Pairing of 6 active electrons in shells of a cubic grain: quasi-spin bounds

Above three frozen levels, the model keeps three levels at ε = 0, 1, 3 (in model units), with room for Ω = 3, 1, 6 time-reversed pairs. All 6 electrons are paired (seniority 0). With p_j pairs in level j, and S₊ = Σ S_j₊ creating a pair in any state,
H = 2 p₂ + 6 p₃ − G S₊S₋, G = 0.3.
Bound the lowest energy E in this sector.

Bounds are rounded outwards (lower ones down, upper ones up), and the terms that go into them to the safe side. Gaps come from the printed numbers, unless stated otherwise.

The levels are quasi-spins 3/2, 1/2, 3, with S_j₊S_j₋ = p_j(Ω_j − p_j + 1). The Fermi sea p = (3, 0, 0) gives E ≤ 0 − 0.3·(3·1) = −0.9. The total quasi-spin is ≤ 5, so its Casimir gives S₊S₋ ≤ 3·8 = 24 and E ≥ 0 − 0.3·24 = −7.2. The state φ that attains 24 fills each level to 3/10, and has energy (3/10)·38 − 7.2 ≤ 4.200.

Schur complement. The state φ draws 3 of 10 places without replacement, so its energy variance is (3·7/9)·[220/10 − (38/10)²] ≤ 17.64. Orthogonal to φ the quasi-spin is ≤ 4, so S₊S₋ ≤ 2·7 and H ≥ 0 − 0.3·14 = −4.2. The lower root of (4.2 − E)(−4.2 − E) = 17.64 gives E ≥ −5.940.

Pair vibrations (RPA). Close the lowest level, with three pairs and energy 0. Let b = S_j₋/√Ω_j above and S_j₊/√Ω_j below. Then b†b is at most the number of excitations and [b, b†] ≤ 1, so Bogoliubov's sum of squares for true bosons, if stable, still bounds H from below. Give the bosons the coupling 0.2, and bound the other 0.1 of G by the Casimir. The modes solve
3/z + 1/(2 − z) + 6/(6 − z) = 1/0.2.
At z = 1.2001 the left side is at most 2.49980 + 1.25016 + 1.25003 < 1/0.2, so this chemical potential is stable, and the root below that is ≤ 1.2001. Its shift from the closed level gives the zero-point energy, so E ≥ 0 − (1.2001 − 0) − 0.1·24 ≥ −3.601.

Two-level pieces. Write H as a sum of two pieces, each with one step of the spectrum and a share of G, so that E is at least the sum of their minima. With q pairs above level k, a piece is tridiagonal in q, for two quasi-spins that Perron–Frobenius makes maximal.
k | piece | quasi-spins | q | lowest ≥
1 | 2 q − 0.129 S₊S₋ | 3/2, 7/2 | 0 to 3 | −0.7326
2 | 4 q − 0.171 S₊S₋ | 2, 3 | 0 to 3 | −1.3699
Piece 1 has diagonal (−0.387, 0.581, 2.065, 4.065) and off-diagonal −0.129·(√21, √48, √45). Shifted by 0.7326, its pivots are 0.346, 0.302, 0.156, 0.010 > 0.
Piece 2 has diagonal (−1.026, 1.948, 5.606, 9.948) and off-diagonal −0.171·(6, √60, √48). Shifted by 1.3699, its pivots are 0.344, 0.257, 0.147, 1.8 > 0.
Summing both, E ≥ −2.103.

Cauchy–Schwarz. With weights w = 0.47, 0.2, 0.33 of sum 1, S₊S₋ ≤ Σ S_j₊S_j₋/w_j, so H ≥ Σ f_j(p_j) with convex f_j:
f₁ = −(0.3/0.47) p(4 − p), increments −1.915, −0.638, 0.638
f₂ = 2 p − (0.3/0.2) p(2 − p), increments 0.500
f₃ = 6 p − (0.3/0.33) p(7 − p), increments 0.545, 2.364, 4.182, 6.000, 7.818, 9.636
The 3 smallest increments end at 0.500 (next: 0.545) and give p = (2, 1, 0), so E ≥ −2.5532 + 0.5 + 0 ≥ −2.054.

The projected BCS state (S₁₊ + 0.29 S₂₊ + 0.1 S₃₊)³|0⟩/3! has a squared norm of about 1.45, the t³ coefficient of (1 + t)³ (1 + 0.0841 t) (1 + 0.01 t)⁶. It has ⟨p⟩ ≈ 2.67, 0.184, 0.141 and, from unrounded values, Σ 2ε_j⟨p_j⟩ ≤ 1.21332 and ⟨S₊S₋⟩ ≥ 9.57604, so E ≤ 1.21332 − 0.3·9.57604 ≤ −1.6594. Barta's least and greatest local energies Hψ/ψ for a converged ψ > 0 (7 components, 10 ms) give −1.6768 ≤ E ≤ −1.6767, with ⟨p⟩ ≈ 2.66, 0.185, 0.151. That upper bound is a gain of 0.7767 on the sea, of which this projected state misses 2.2%.

The column G = 0.3 gives the gap from each lower bound above to −1.6767, as a share of that gain. The other two use their own gains, and retuned, unrounded bounds.
method | G = 0.075 | G = 0.3 | G = 1.2 | time
Casimir | 5294% | 711% | 64% | <1 ms
Schur | 7716% | 549% | 15% | <1 ms
bosons | 6.4% | 248% | 41% | 40 ms
two-level pieces | 189% | 55% | 1.0% | 7 ms
Cauchy–Schwarz | 0.37% | 49% | 34% | 20 ms